Bounding an observable with 2-RDM conditions: 7 electrons in 6 orbitals of the radical [BH]N(C)N with its B–H5 bond stretched to 2.35 Å

The radical CH₆BN₂ (SMILES [BH]N(C)N, with its heavy atoms numbered from the left), with its B–H5 bond stretched from 1.17 to 2.35 Å. Bond lengths in Å: N2–N4 1.46. We keep 7 electrons in 6 localized ROHF/6-31G* orbitals of the doublet, and freeze the other 24. Filled in the mean field: 1 = σ(N2–N4), 2 = sp(N4), 3 = sp(B). Half filled: 4 = s(H5). Empty: 5 = p(B), 6 = σ*(N2–N4).

H = Σ h_pq E_pq + ½ Σ (pq|rs)(E_pq E_rs − δ_qr E_ps), where E_pq = a_p†a_q + b_p†b_q, and a and b annihilate up and down electrons. Our bounds are for this finite model, defined by these rounded integrals, with h_pq = h_qp, (pq|rs) = (qp|rs) = (rs|pq) and all others zero. Repulsion integrals under 8 were replaced by their mean field. All energies are in millihartree.
h11 = −3147, h22 = −2698, h33 = −1887, h44 = −1546, h55 = −1766, h66 = −2298, h12 = −165, h13 = 10, h14 = 29, h15 = −73, h16 = 167, h23 = 4, h24 = −11, h25 = 26, h26 = 76, h34 = 3, h35 = 109, h36 = 34, h45 = 55, h46 = −42, h56 = 90
(11|11) = 732, (11|22) = 491, (11|33) = 222, (11|44) = 162, (11|55) = 275, (11|66) = 687, (22|22) = 736, (22|33) = 167, (22|44) = 141, (22|55) = 196, (22|66) = 527, (33|33) = 482, (33|44) = 280, (33|55) = 438, (33|66) = 218, (44|44) = 570, (44|55) = 260, (44|66) = 159, (55|55) = 488, (55|66) = 270, (66|66) = 704
(12|12) = 28, (15|15) = 10, (16|16) = 188, (26|26) = 36, (34|34) = 42, (35|35) = 76, (45|45) = 24
(11|12) = 26, (11|14) = −12, (11|15) = 53, (11|16) = 17, (11|25) = −10, (11|26) = −39, (11|34) = −15, (11|35) = −16, (11|36) = −12, (11|45) = −13, (11|46) = 9, (11|56) = 11, (22|12) = 31, (22|14) = −10, (22|15) = 30, (22|16) = −136, (22|24) = 14, (22|25) = −32, (22|26) = −11, (22|35) = −13, (22|36) = −10, (22|46) = 11, (22|56) = −13, (33|15) = −20, (33|16) = 30, (33|25) = 13, (33|34) = −54, (33|35) = −17, (33|36) = 10, (33|45) = −23, (44|34) = 80, (44|35) = −18, (44|45) = 69, (55|15) = −22, (55|16) = 43, (55|25) = 15, (55|26) = −9, (55|34) = −48, (55|35) = −17, (55|45) = −29, (66|12) = 19, (66|14) = −12, (66|15) = 49, (66|24) = 8, (66|25) = −14, (66|26) = −29, (66|34) = −15, (66|35) = −13, (66|36) = −12, (66|45) = −14, (66|46) = 9, (66|56) = 9
(12|16) = −12, (12|26) = −28, (16|25) = 11, (16|34) = −8, (16|56) = 25, (34|35) = −16, (34|45) = 26, (35|45) = −17

We want two-sided bounds on A = E42, the one-electron density matrix element between sp(N4) and s(H5), in the lowest doublet. Which conditions matter for it? The variational 2-RDM (two-electron reduced density matrix) lower bound, or bootstrap, is a semidefinite program. Its unknowns are the one- and two-body moments (expectation values), and it minimizes ⟨H⟩ under conditions that the true state meets. The moments that it finds, the minimizer, need not be those of any state. They can be taken real, and averaged over spin rotations. For an open shell, averaging over rotations makes the program smaller but the bound weaker. We start with the sum rules ⟨N⟩ = 7, ⟨E_pq N⟩ = 7⟨E_pq⟩ and ⟨S²⟩ = ¾, and with ⟨O†O⟩ ≥ 0 for every O that removes two electrons (the P condition), adds two (Q) or moves one (G). To bound A, we minimize ⟨A⟩ or ⟨−A⟩ instead, with the ceiling ⟨H⟩ ≤ −10516.75, which is just above the energy of the trial state. At each step we try further conditions, going on to larger ones, up to a limit, if none gains much. We shortlist them by their results, and from that list keep the cheapest that narrows the range at least half as much as the best. Tables also give the gain in the energy bound.

For orbital 1, say, α1 = a1†a1, β1 = b1†b1, α1′ = 1 − α1, n1 = E11, m1 = 2 − n1, q1 = n1 − 1, S1 is its spin, and z1 and s1 project on zero and single occupation. A configuration lists the number of electrons in each orbital. We compare with a trial state, here the lowest doublet eigenvector, at −10516.757. Its main configurations, with their weights rounded down, are 222100 85.0%, 221110 8.3%, 220120 2.2%, 221200 1.4%, 222010 1.2%, 022102 0.94%. Numbers are computed in floating point unless they are called proved. Proved bounds are rounded outwards. Unproved energies and gains can be off by 1 in their last digit, as we round them so that they add up. Working uses the printed numbers, an expectation value given without working uses the unrounded moments, and a 0 may be a small number rounded.

The trial state has ⟨A⟩ = −0.0052. Adding λA to H, made Hermitian, would change its energy by λ⟨A⟩ − ½χλ² to second order, with χ = 1.03 per hartree. So actual states with a small extra energy g can shift ⟨A⟩ by about √(2χg). P, Q and G bound the energy by −10519.479, which is g = 2.729 below the ceiling, and that suggests a range of ±0.0750. Diagonalizing H + λA for all λ shows that actual doublet states within that g shift it by −0.0747 and +0.0747 at most.

Step 1. The range is −0.0850 to 0.0728, a width of 0.1578. We always look at the end that is further from the trial state's value. Here that is the lower end, the minimizer of ⟨A⟩. We show a few of the moments, rounded, in units of 10⁻⁴. We mostly pick ones that differ a lot from the trial state's, or that A or a test below depends on.
moment | meaning | trial state | minimizer
m2 | holes in sp(N4) | 16 | 114
m3n5 | holes in sp(B) times electrons in p(B) | 1801 | 2016
m3q4 | holes in sp(B) times excess electrons in s(H5) | 154 | 220
S1·S4 | spin correlation of σ(N2–N4) and s(H5) | 0 | 45
E42 | an electron from sp(N4) to s(H5) | −52 | −850
E53² | a pair from sp(B) to p(B) | −2798 | −3186
E42n4 | an electron from sp(N4) to s(H5), times electrons in s(H5) | −54 | −790
Against the trial state, the minimizer changes the terms of H that move no electrons by +12.45. Among the others, it saves most on moving a pair from sp(B) to p(B) (−2.95), then an electron from sp(B) to s(H5) (−2.47), then an electron from s(H5) to p(B) (−1.86).

In the first two steps we search separately for broken equations ⟨[H, E_pq]⟩ = 0, and may reserve a numbered test for one of them, even if other kinds of test promise more. To find the other numbered tests, we scan thousands of simple inequalities at the minimizer, and pick a few that it breaks, favouring short ones with a large estimated gain. For contrast, we sometimes add one that it meets.

(1) An eigenstate's energy doesn't change to first order when sp(N4) is rotated into s(H5), so ⟨[H, E42]⟩ = 0. We write out the commutator's largest terms, with the moments as plain numbers, and add the others last.
⟨[H, E42]⟩ = ⟨429 E42n4 + 111 E42 + 3 + 69 E42E54 + 80 E42E34 + 108 E41 − 368 E42n6 + …⟩ = 429(−0.079) + 111(−0.085) + 3 + 69(0.0388) + 80(−0.0273) + 108(0.0178) − 368(−0.0047) + 1.25 ≈ −34.93, which is impossible.

Erdahl's T1 condition is ⟨O†O + OO†⟩ ≥ 0 for any sum O of products of three annihilators. The three-body terms cancel.
(2) This tests a diagonal element of T1 on sp(B), s(H5) and p(B), with u = a3a4a5, writing (u,v) for ⟨u†v + vu†⟩.
(u,u) = ⟨α3α4α5 + α3′α4′α5′⟩ = ⟨α3′ − α3′α4 − α3′α5 + α4α5⟩ = 797 − 594 − 439 + 203 = −33, which is impossible. The trial state gives 3.6.

(3) The spin of s(H5) can couple to σ(N2–N4) only while that holds one electron, and S1·S4 is −¾ in a singlet and ¼ in a triplet. So S1·S4 ≤ ¼ s1.
⟨¼ s1 − S1·S4⟩ = ¼(12) − 45 = −42, which is impossible. The trial state gives 2.1.

Braces limit O to some orbitals. Doublet or quartet limits O to that spin. The Brillouin conditions are ⟨[H, E_pq]⟩ = 0, which holds in any eigenstate. The stability condition is ⟨[O†, [H, O]]⟩ ≥ 0 for every combination O of the E_pq, which keeps N and S and so can't lower the energy.
A condition's cost is its number of Lagrange multipliers: one for an equation or inequality, and r(r + 1)/2 for each spin block with r rows, which makes 2034 for P, Q and G.
To search for good orbitals for a type of condition, we estimate the gains of many choices for the end that we look at, solve with up to three of the most promising, and list the best for that end. Other candidates may just take the orbitals of a numbered test. In all we solve with 10 conditions, and list 8.
condition | cost | energy gain | least ⟨A⟩ | greatest ⟨A⟩ | width
(3) alone | 1 | 0.091 | −0.0839 | 0.0713 | 0.1552
(1) alone | 1 | 0.000 | −0.0383 | 0.0279 | 0.0662
Brillouin conditions | 15 | 0.000 | −0.0343 | 0.0242 | 0.0585
(2) for every choice of orbitals | 20 | 0.434 | −0.0795 | 0.0683 | 0.1478
(3) for every choice of orbitals | 30 | 0.269 | −0.0820 | 0.0689 | 0.1509
quartet T1 | 210 | 0.720 | −0.0737 | 0.0617 | 0.1354
T1 on {3,4,5,6} | 220 | 1.122 | −0.0720 | 0.0595 | 0.1315
stability condition | 666 | 0.000 | −0.0850 | 0.0728 | 0.1578
The Brillouin conditions close 0% of the energy gap, but 63% of the range. We keep (1) alone.

Step 2. We look at the lower end, the minimizer of ⟨A⟩.
moment | meaning | trial state | minimizer
m2 | holes in sp(N4) | 16 | 98
m3n5 | holes in sp(B) times electrons in p(B) | 1801 | 1956
E41 | an electron from σ(N2–N4) to s(H5) | 60 | 347
E42 | an electron from sp(N4) to s(H5) | −52 | −383
E53² | a pair from sp(B) to p(B) | −2798 | −3211

(4) An eigenstate's energy doesn't change to first order when s(H5) is rotated into σ(N2–N4), so ⟨[H, E14]⟩ = 0.
⟨[H, E14]⟩ = ⟨−433 E41 − 408 E41n4 − 108 E42 + 3 − 82 E41E54 + 10 E43 − 95 E41E34 + …⟩ = −433(0.0347) − 408(0.0304) − 108(−0.0383) + 3 − 82(−0.0326) + 10(0.1701) − 95(0.016) + (−0.61) ≈ −18.05, which is impossible.

(5) X = α4 + α5 − α2′ − α3′ takes integer values, so X(X − 1) ≥ 0.
⟨½X(X − 1)⟩ = ⟨α2′ + α3′ + α2′α3′ − α2′α4 − α2′α5 − α3′α4 − α3′α5 + α4α5⟩ = 49 + 753 + 10 − 35 − 23 − 551 − 430 + 200 = −27, which is impossible. The trial state gives 6.4.

T2 is like T1, but for products of a creator followed by two annihilators. T2′ extends T2 by letting each of its two squares add its own single annihilators, on any of the same orbitals, to O. Three sets in braces give the orbitals for each of O's three factors. We can ask that a few orbitals have a positive reduced density matrix, with only the electron numbers and spins that the other orbitals can complete. Its higher moments are new unknowns, shared with any other condition on those orbitals.
We solve with 10 conditions, and list 6.
condition | cost | energy gain | least ⟨A⟩ | greatest ⟨A⟩ | width
(5) alone | 1 | 0.296 | −0.0374 | 0.0270 | 0.0644
(4) alone | 1 | 0.000 | −0.0361 | 0.0262 | 0.0623
Brillouin conditions | 15 | 0.000 | −0.0343 | 0.0242 | 0.0585
T2′ on {3,5}†{4,5}{4,5} | 108 | 0.172 | −0.0372 | 0.0263 | 0.0635
T1 on {3,4,5,6} | 220 | 1.123 | −0.0333 | 0.0218 | 0.0551
density matrices of {1,4,5}, {1,4,6} and {3,4,5} | 312 | 1.312 | −0.0317 | 0.0200 | 0.0517
The Brillouin conditions close 0% of the energy gap, and 12% of the range. We keep the Brillouin conditions.

Step 3. We look at the upper end, the minimizer of ⟨−A⟩.
moment | meaning | trial state | minimizer
n5 | electrons in p(B) | 1461 | 1653
z1 | σ(N2–N4) empty | 110 | 120
S1·S4 | spin correlation of σ(N2–N4) and s(H5) | 0 | 46
E42 | an electron from sp(N4) to s(H5) | −52 | 242
E54 | an electron from s(H5) to p(B) | −1652 | −1835

(6) This tests the amplitude for moving an electron from sp(B) to s(H5) with the T2 operators u = b1†a1b4 and v = b1†a1b3.
(u,u) = ⟨α1β1′β4 + α1′β1β4′⟩ = ⟨α1′ − α1′β1′ − α1′β4 + β1′β4⟩ = 127 − 120 − 84 + 54 = −23, which is already impossible
(v,v) = ⟨α1β1′β3 + α1′β1β3′⟩ = ⟨β1′ − α1′β1′ + α1′β3′ − β1′β3′⟩ = 127 − 120 + 34 − 51 = −10, which is already impossible
(u,v) = ⟨−b4†b3α1′ + b4†b3β1′⟩ = −6 + 12 = 6
For O = 2u − v, (O,O) = 4(−23) + (−10) − 4(6) = −126, which is impossible. The trial state gives 17.1.

(7) W = S1·S5 − 3 S1·S4 vanishes unless σ(N2–N4) has an unpaired electron. If only orbital 5 has one too, W ≥ −¾, and if only 4 has, W ≥ −¾. If both have, W is −½ in the quartet and ½ ± ½√13 in the doublets. So, rounding down, W ≥ −(11/8) s1.
⟨(11/8) s1 + S1·S5 − 3 S1·S4⟩ = (11/8)(16) + (−17) − 3(46) = −133, which is impossible. The trial state gives 10.2.

We solve with 14 conditions, and list 8.
condition | cost | energy gain | least ⟨A⟩ | greatest ⟨A⟩ | width
(7) alone | 1 | 0.087 | −0.0341 | 0.0237 | 0.0578
(7) for every choice of orbitals | 120 | 0.192 | −0.0339 | 0.0234 | 0.0573
quartet T1 | 210 | 0.720 | −0.0303 | 0.0203 | 0.0506
T2 on {1,3,4} | 423 | 0.137 | −0.0338 | 0.0234 | 0.0572
quartet T2 on {1,2,3,4,5,6}†{4}{1,2,3,5,6} | 465 | 0.667 | −0.0321 | 0.0206 | 0.0527
stability condition | 666 | 0.000 | −0.0343 | 0.0242 | 0.0585
T2 on {1,3,4,5,6}†{4}{1,3,4,5} | 750 | 0.765 | −0.0315 | 0.0203 | 0.0518
T1 on {1,4}{2,3,4}{2,3,5,6} | 771 | 1.017 | −0.0288 | 0.0171 | 0.0459
We keep quartet T1.

Step 4. We look at the upper end, the minimizer of ⟨−A⟩.
moment | meaning | trial state | minimizer
m1n5 | holes in σ(N2–N4) times electrons in p(B) | 36 | 197
n5n6 | electrons in p(B) times electrons in σ*(N2–N4) | 41 | 213
S1·S3 | spin correlation of σ(N2–N4) and sp(B) | 0 | 22
E42 | an electron from sp(N4) to s(H5) | −52 | 203
E53² | a pair from sp(B) to p(B) | −2798 | −3155

(8) X = α1′ + β3′ − β1′ takes integer values, so X(X − 1) ≥ 0.
⟨½X(X − 1)⟩ = ⟨β1′ − α1′β1′ + α1′β3′ − β1′β3′⟩ = 121 − 116 + 36 − 50 = −9, which is impossible. The trial state gives 3.2.

(9) W = S1·S5 − S1·S3 vanishes unless σ(N2–N4) has an unpaired electron. If only orbital 5 has one too, W ≥ −¾, and if only 3 has, W ≥ −¼. If both have, W is 0 in the quartet and ±½√3 in the doublets. So, rounding down, W ≥ −⅞ s1.
⟨⅞ s1 + S1·S5 − S1·S3⟩ = ⅞(10) + (−13) − 22 = −26.25, which is impossible. The trial state gives 5.5.

(10) An orbital that is empty or doubly occupied acts as a spin ½ (Anderson's pseudospin), which adding a pair flips. W = ¼[(n1 − 1)(n2 − 1) + (E12² + E21²)] is a product of the pseudospins of σ(N2–N4) and sp(N4). It is ¼ or −¾ if neither is singly occupied, and otherwise 0. So W ≤ ¼(1 − s2).
⟨¼(1 − s2) − W⟩ = ⟨¼ m1 + ½ z2 − ¼ m1m2 − ½ E21²⟩ = ¼(242) + ½(11) − ¼(47) − ½(69) = 19.75, so it holds. The trial state gives 34.

We solve with 16 conditions, and list 10.
condition | cost | energy gain | least ⟨A⟩ | greatest ⟨A⟩ | width
(9) alone | 1 | 0.002 | −0.0302 | 0.0202 | 0.0504
density matrix of {1,3} | 15 | 0.001 | −0.0302 | 0.0202 | 0.0504
(8) for every choice of orbitals | 30 | 0.000 | −0.0302 | 0.0202 | 0.0504
(9) for every choice of orbitals | 120 | 0.002 | −0.0302 | 0.0201 | 0.0503
doublet T2 on {3,4,5}†{3,4}{4,5} | 231 | 0.308 | −0.0288 | 0.0182 | 0.0470
quartet T2 on {2,3,4,5} | 300 | 0.182 | −0.0291 | 0.0188 | 0.0479
quartet T2 on {3,4,5,6}†{2,4,5,6}{3,4,5,6} | 820 | 0.287 | −0.0288 | 0.0185 | 0.0473
density matrix of {3,4,5,6} | 846 | 1.290 | −0.0217 | 0.0098 | 0.0315
T2 on {1,5,6}†{1,3,5}{3,4,5,6} | 2208 | 0.241 | −0.0285 | 0.0186 | 0.0471
all of T1 | 2695 | 1.389 | −0.0180 | 0.0069 | 0.0249
We keep the density matrix of {3,4,5,6}.

Step 5. We look at the lower end, the minimizer of ⟨A⟩.
moment | meaning | trial state | minimizer
m2 | holes in sp(N4) | 16 | 45
S1·S3 | spin correlation of σ(N2–N4) and sp(B) | 0 | 3
S1·S4 | spin correlation of σ(N2–N4) and s(H5) | 0 | 27
E42 | an electron from sp(N4) to s(H5) | −52 | −217
E51 | an electron from σ(N2–N4) to p(B) | 26 | −23

(11) While σ(N2–N4) holds one electron, the other orbitals have spin 0 or 1, to make ½ in all. Then S1·S = ½(S² + S1² − (S − S1)²) is ¾ or −¼. So S1·S ≤ ¾ s1.
⟨S1·S⟩ = ⟨¾ s1 + S1·S2 + S1·S3 + S1·S4 + S1·S5 + S1·S6⟩ = ¾(10) + (−3) + 3 + 27 + (−6) + (−4) = 24.5
⟨¾ s1 − S1·S⟩ = ¾(10) − 24.5 = −17, which is impossible. The trial state gives 4.2.

We solve with 14 conditions, and list 8.
condition | cost | energy gain | least ⟨A⟩ | greatest ⟨A⟩ | width
(11) alone | 1 | 0.001 | −0.0216 | 0.0097 | 0.0313
doublet T2 on {1,2,4,5,6}†{1}{2,5,6} | 465 | 0.027 | −0.0210 | 0.0094 | 0.0304
T2 on {1,2,5,6}†{1}{1,2,5,6} | 484 | 0.068 | −0.0208 | 0.0088 | 0.0296
T1 on {1,2,4,5,6} | 875 | 0.122 | −0.0197 | 0.0083 | 0.0280
T1 on {1,4,6}{2,5,6}{1,2,3,4,5} | 1602 | 0.177 | −0.0184 | 0.0070 | 0.0254
all of T1 | 2695 | 0.313 | −0.0161 | 0.0048 | 0.0209
T2 on {1,2,4,5,6}†{1,6}{1,2,4,5,6} | 3870 | 0.201 | −0.0184 | 0.0071 | 0.0255
quartet T2 | 4095 | 0.218 | −0.0170 | 0.0055 | 0.0225
We keep T1 on {1,4,6}{2,5,6}{1,2,3,4,5}.

Step 6. We look at the lower end, the minimizer of ⟨A⟩.
moment | meaning | trial state | minimizer
m2 | holes in sp(N4) | 16 | 36
m2n5 | holes in sp(N4) times electrons in p(B) | 5 | 30
E42 | an electron from sp(N4) to s(H5) | −52 | −184
E65 | an electron from p(B) to σ*(N2–N4) | −191 | −209
E62² | a pair from sp(N4) to σ*(N2–N4) | −463 | −553

We solve with 15 conditions, and list 9.
condition | cost | energy gain | least ⟨A⟩ | greatest ⟨A⟩ | width
density matrix of {1,4,6} | 104 | 0.004 | −0.0183 | 0.0069 | 0.0252
T1 on {4,5}{3,5,6}{1,2,3,4} | 808 | 0.043 | −0.0176 | 0.0064 | 0.0240
density matrix of {1,2,5,6} | 846 | 0.140 | −0.0159 | 0.0042 | 0.0201
density matrices of {1,2,5,6} and {2,3,4,5} | 1692 | 0.183 | −0.0143 | 0.0030 | 0.0173
T2 on {1,2,4}†{1,2,4}{1,4,5,6} | 2208 | 0.014 | −0.0181 | 0.0067 | 0.0248
all of T1 | 2695 | 0.136 | −0.0161 | 0.0048 | 0.0209
quartet T2 | 4095 | 0.095 | −0.0162 | 0.0048 | 0.0210
T2 on {1,2,3,5}†{4,5,6}{1,2,3,4,5} | 6636 | 0.050 | −0.0175 | 0.0060 | 0.0235
T2 on {1,2,3,4,5,6}†{1,2,3,4}{3,4,5,6} | 17277 | 0.169 | −0.0150 | 0.0039 | 0.0189
We keep the density matrix of {1,2,5,6}.

For comparison, we add whole conditions to P, Q and G in place of ours.
condition | cost | energy gap | width | width with the Brillouin conditions too
all of T1 | 2695 | 0.613 | 0.0736 | 0.0249
all of T2′ | 30201 | 0.055 | 0.0228 | 0.0062

For the member of the multiplet with Sz = S, which S₊ annihilates, instead of the average over rotations, P, Q and G alone would cost 5772 and leave an energy gap of 0.767.

For the conditions that we kept, the Lagrange multipliers write A and −A as constants plus terms with nonnegative expectation values (sum-of-squares certificates, too long to print). Rounding them and the trial state, checking in exact arithmetic and rounding the result outwards proves −0.0159 ≤ ⟨A⟩ ≤ 0.0043.